A two-dimensional donor with Rashba and Dresselhaus couplings, in an in-plane Zeeman field

In effective atomic units, H = ½p² + ½σ_xp_y − 1.5σ_yp_x − 2σ_x − 1/r, with Pauli matrices σ. The Rashba and Dresselhaus constants are 1 and −0.5, with x along [110]. Enclose E, the lowest level with even parity under x → −x combined with σ_x, in the 2D continuum.

Bounds, including intermediate ones, are rounded outwards (lower ones down, upper ones up). Gaps and percentages come from the printed numbers.

Without the attraction, H₀ has the lowest band ½p² − √((½p_y − 2)² + (1.5p_x)²). At its minimum the spin lies along the field, and the energy is E₀ = −0.5²/2 − 2 = −2.125. Below, a label (m, spin) stands for its normalized projection on the mirror sector, so that m = 0 with ↑ has the spinor (|↑⟩ + |↓⟩)/√2.

Absorbing the coupling into a matrix gauge field costs at most (0.25 + 2.25)/2, so the diamagnetic inequality gives E ≥ −2 − 1.25 − 2 = −5.25. Giving 0.295p² to the attraction puts its lowest level in this sector, n = 1/2, at −2/0.59. Then the band of H₀ − 0.295p² starts at −1.5²/0.82 − 0.41·2²/4 ≥ −3.154. Together, E ≥ −6.544. From above, the trial function e^(−λr) with n, m, spin = 1/2, 0, ↑ has ⟨H⟩ = 0.5λ² − 2λ − 2, and λ = 2 gives E ≤ −4.

To prove E ≥ ε, show that H − ε has no negative eigenvalue. For a share t of the kinetic energy, write H − ε = [t(p² + λ²)/2 − 1/r] + W. The bracket is diagonal in the Sturmians, which are Coulomb functions with the common exponent λ and ⟨1/r⟩ = 1. Its entries are tλn − 1, with n = radial nodes + |m| + ½, so only the first few are negative. If W ≥ 0, then W ≥ WP(PWP)⁻¹PW for any projector P (Aronszajn), and with P on a few Sturmians that leaves a finite matrix. For one function φ, with w = ⟨s, Wφ⟩ on each Sturmian s, the determinant changes sign, so that one negative eigenvalue is lifted, if ⟨φ, Wφ⟩ + Σw²/(tλn − 1) < 0. Sturmians left out of a table have w = 0.

Take t = 0.5, λ = 3 and ε = −5.09. Then the band of H₀ − 0.25p² starts at −1.5²/1 − 0.5·2²/4 = −2.75. That is at least ε + tλ²/2 = −2.84, so W ≥ 0. For the single Sturmian φ with n, m, spin = 1/2, 0, ↑,
  Wφ = [0.75/r + 0.59 + ½σ_xp_y − 1.5σ_yp_x − 2σ_x]φ.
The table has each operator's element between s and φ at λ = 1. By scaling, w is their sum with the weights 0.59/3 ≈ 0.19667, 0.5, −1.5 and −2/3 ≈ −0.66667, plus 0.75 for s = φ.
s (n, m, spin) | overlap | σ_xp_y | σ_yp_x | σ_x | w | tλn − 1 | w²/(tλn − 1)
1/2, 0, ↑ | 1/2 | 0 | 0 | 1/2 | 0.51500 | −0.25 | −1.0609
3/2, 0, ↑ | −1/2 | 0 | 0 | −1/2 | 0.23500 | 1.25 | 0.044180
3/2, 1, ↑ | 0 | √2/4 | √2/4 | 0 | −0.35355 | 1.25 | 0.099998
3/2, 1, ↓ | 0 | √2/4 | −√2/4 | 0 | 0.70711 | 1.25 | 0.40000
The last column and ⟨φ, Wφ⟩ = 0.51500 add up to −0.0017 < 0. That lifts the bracket's only negative entry, so E ≥ −5.09.

A mixture φ = Σ c·s does better, at t = 0.45, λ = 3 and ε = −4.71. Then the band of H₀ − 0.225p² starts at −1.5²/1.1 − 0.55·2²/4 = −571/220. That covers ε + tλ²/2 = −2.685. With ⟨X⟩ for ⟨s, Xφ⟩ at λ = 3,
  w = ⟨s, Wφ⟩ = 1.65·n·c + 0.21⟨1⟩ + 0.5⟨σ_xp_y⟩ − 1.5⟨σ_yp_x⟩ − 2⟨σ_x⟩.
s (n, m, spin) | c | ⟨1⟩ | ⟨σ_xp_y⟩ | ⟨σ_yp_x⟩ | ⟨σ_x⟩ | w | tλn − 1 | w²/(tλn − 1)
1/2, 0, ↑ | 20 | 3.667 | −0.7071 | 1.414 | 3.667 | 7.462 | −0.325 | −171.3
3/2, 0, ↑ | −2 | −4.333 | 0 | 0 | −4.333 | 2.806 | 1.025 | 7.682
3/2, 1, ↑ | 1 | 0.5000 | 7.071 | 7.071 | −1.500 | −1.491 | 1.025 | 2.169
3/2, 1, ↓ | −3 | −1.500 | 7.071 | −7.071 | 0.5000 | 5.402 | 1.025 | 28.47
5/2, 0, ↑ | 0 | 0.6667 | 0.7071 | −1.414 | 0.6667 | 1.281 | 2.375 | 0.69
5/2, 1, ↑ | 0 | −0.28868 | −1.2247 | −1.2247 | 0.86603 | −0.5680 | 2.375 | 0.14
5/2, 1, ↓ | 0 | 0.8660 | −1.225 | 1.225 | −0.2887 | −1.691 | 2.375 | 1.2
5/2, 2, ↑ | 0 | 0 | −2.598 | −2.598 | 0 | 2.598 | 2.375 | 2.842
5/2, 2, ↓ | 0 | 0 | 0.8660 | −0.8660 | 0 | 1.732 | 2.375 | 1.263
Here Σ cw = 125.9 and the last column sums to −126.8. Their total is negative, so E ≥ −4.71.

Now P takes all Sturmians with n ≤ N. The upper bound is Rayleigh–Ritz's in the same shells, with its own λ, and both are checked in interval arithmetic.
N | functions | λ | t | lower | upper | gap/binding | seconds, given λ
1/2 | 1 | 3 | 0.5 | −5.09 | −4.00 | 0.43 | 0.009
3/2 | 4 | 2.8 | 0.49 | −4.691 | −4.619 | 0.028 | 0.009
5/2 | 9 | 2.5 | 0.55 | −4.6719 | −4.6636 | 0.0033 | 0.009
9/2 | 25 | 2.5 | 0.55 | −4.669214 | −4.669156 | 2.3e-5 | 0.01
13/2 | 49 | 3 | 0.45 | −4.66919972 | −4.66919934 | 1.5e-7 | 0.01
The binding energy obeys 2.54419934 ≤ E₀ − E ≤ 2.54419972, and relative gaps use its lower end. The earlier lower bounds fall short of the best upper one by 23% (diamagnetic inequality), 74% (shared kinetic energy), 17% (one-function projection) and 1.6% (mixture).

Perturbation theory from −2 adds −2 at first order, and −1.25 (|m| = 1) at second order. Its total, −5.250, is below the best lower bound by 23% of the binding energy.

Keeping only the lowest angular momenta, at N = 9/2 and the same λ, with t searched afresh:
max abs(m) | its weight in ψ at N = 13/2 (uncertified) | lower | upper
0 | 0.89417 | −5.10 | −3.99
1 | 0.09770 | −4.685 | −4.635
2 | 0.00748 | −4.6712 | −4.6651
3 | 6.1e-4 | −4.669289 | −4.66900

The best Ritz function's moments (uncertified), with the first trial's in brackets, are ⟨1/r⟩ ≈ 4.44 (4.00), ⟨r⟩ ≈ 0.433 (0.500), ⟨σ_xp_y⟩ ≈ −0.409 (0), ⟨σ_yp_x⟩ ≈ 0.835 (0) and ⟨σ_x⟩ ≈ 0.860 (1.00).

Varying the Zeeman field:
Zeeman field | E₀ | binding at least | at most
0 | −1.125 | 2.0670 | 2.0671
1 | −1.375 | 2.4788 | 2.4791
2 | −2.125 | 2.5441 | 2.5442
4 | −4.125 | 2.3577 | 2.3578
8 | −8.125 | 2.2121 | 2.2123
So the binding energy isn't monotonic in it.

The sector's lowest level of H + gσ_x is concave in g, and its slope is the mean ⟨σ_x⟩. So the chords between lower bounds at ±g and E ≤ −4.66919934 enclose that mean.
g | lower at g | lower at −g | mean ≥ | ≤
0.6 | −4.16773780 | −5.19600984 | 0.835 | 0.879
0.06 | −4.61773775 | −4.72091081 | 0.8576 | 0.8619
0.006 | −4.66404215 | −4.67435979 | 0.85953 | 0.86008